Three lower bounds compared for a sech-type well in three-dimensional hyperbolic space

A particle in three-dimensional hyperbolic space of curvature −1 has H = −∇² + V with V = −20 sech⁶r (ħ²/2m = 1), where r is the distance from a fixed point. E₀ is its lowest energy. Bound E₀ by a solvable potential, by a factorization and by Temple's inequality.

Bounds are rounded outwards (lower ones down, upper ones up). Gaps, percentages and ratios of misses come from the rounded numbers as printed.

The ground state has no node, so work among radial states. Here ∇²ψ = ψ″ + 2ψ′ coth r, with weight sinh²r. Put y = sech²r ∈ (0, 1], so that y′ = −2y tanh r, tanh²r = 1 − y and V = −20y³.

The Pöschl–Teller potential V₀ = −20y has levels eₙ = 1 − (3 − 2n)² for n < 3/2, and a continuum from 1. Since
  V − V₀ = 20y − 20y³ = y(1 − y)(20 + 20y) ≥ 0
min–max gives E₀ ≥ −8.

For real W(r), integrating ‖ψ′ + Wψ‖² by parts gives H = A†A + U, with A = d/dr + W and U = V + div W − W², where div W = W′ + 2W coth r. As A†A ≥ 0, E₀ ≥ inf U, and a number lies under U if the difference can be written with no negative term. With W = (a + by) tanh r, U = 2a − a² + (a² − 2ab + a)y + (2ab − b² + 3b)y² + (b² − 20)y³, and inf U is largest near a = 2.17 and b = 3.70. For W = (17/8 + 15y/4) tanh r,
  div W = 17/4 + 17y/8 + 45y²/4 and W² = 289/64 + 731y/64 − 15y²/8 − 225y³/16
  U = −17/64 − 595y/64 + 105y²/8 − 95y³/16
  U + 29/12 = 413/192 − 595y/64 + 105y²/8 − 95y³/16 = (y − 3/5)²(191/32 − 95y/16) + 11/4800 + y/320 + y²/32 ≥ 0
so E₀ ≥ −29/12 > −2.417.

Let E₁ be the bottom of the rest of the spectrum in this sector. With the same comparison to V₀ = −20y, min–max gives E₁ ≥ 0. If E₁ ≥ ρ, then (H − E₀)(H − ρ) ≥ 0, so a state of mean energy η < ρ and variance σ² gives Temple's bounds η − σ²/(ρ − η) ≤ E₀ ≤ η.

For ψ = φ = (sech r)^(9/2), (H + 45/4)ψ = (99y/4 − 20y³)φ. Averaging over the normalized φ², ⟨yⁿ⁺¹⟩/⟨yⁿ⟩ = (2n + 7)/(2(n + 5)), so ⟨y⟩ = 7/10, ⟨y²⟩ = 21/40, ⟨y³⟩ = 33/80, ⟨y⁴⟩ = 429/1280 and ⟨y⁶⟩ = 2431/10240. Then
  (ψ, (H + 45/4)ψ) = ⟨99y/4 − 20y³⟩ = 693/40 − 33/4 = 363/40
  ‖(H + 45/4)ψ‖² = ⟨9801y²/16 − 990y⁴ + 400y⁶⟩ = 205821/640 − 42471/128 + 12155/128 = 54241/640
so η = −45/4 + 363/40 = −87/40 and σ² = 54241/640 − (363/40)² = 7667/3200. Thus E₀ ≥ −87/40 − (7667/3200)/(87/40) = −4561/1392 > −3.277.

So −2.417 ≤ E₀ ≤ −2.175, a gap of 7.4% of the binding energy (3.29 below the continuum at 1). Numerically (uncertified) E₀ ≈ −2.2888. On the same scale the lower bounds −8.000, −2.417 and −3.277 miss it by 174%, 3.9% and 30%, and the upper by 3.5%. Here the factorization comes 0.9882/0.1282 ≈ 7.7 times closer than Temple's inequality.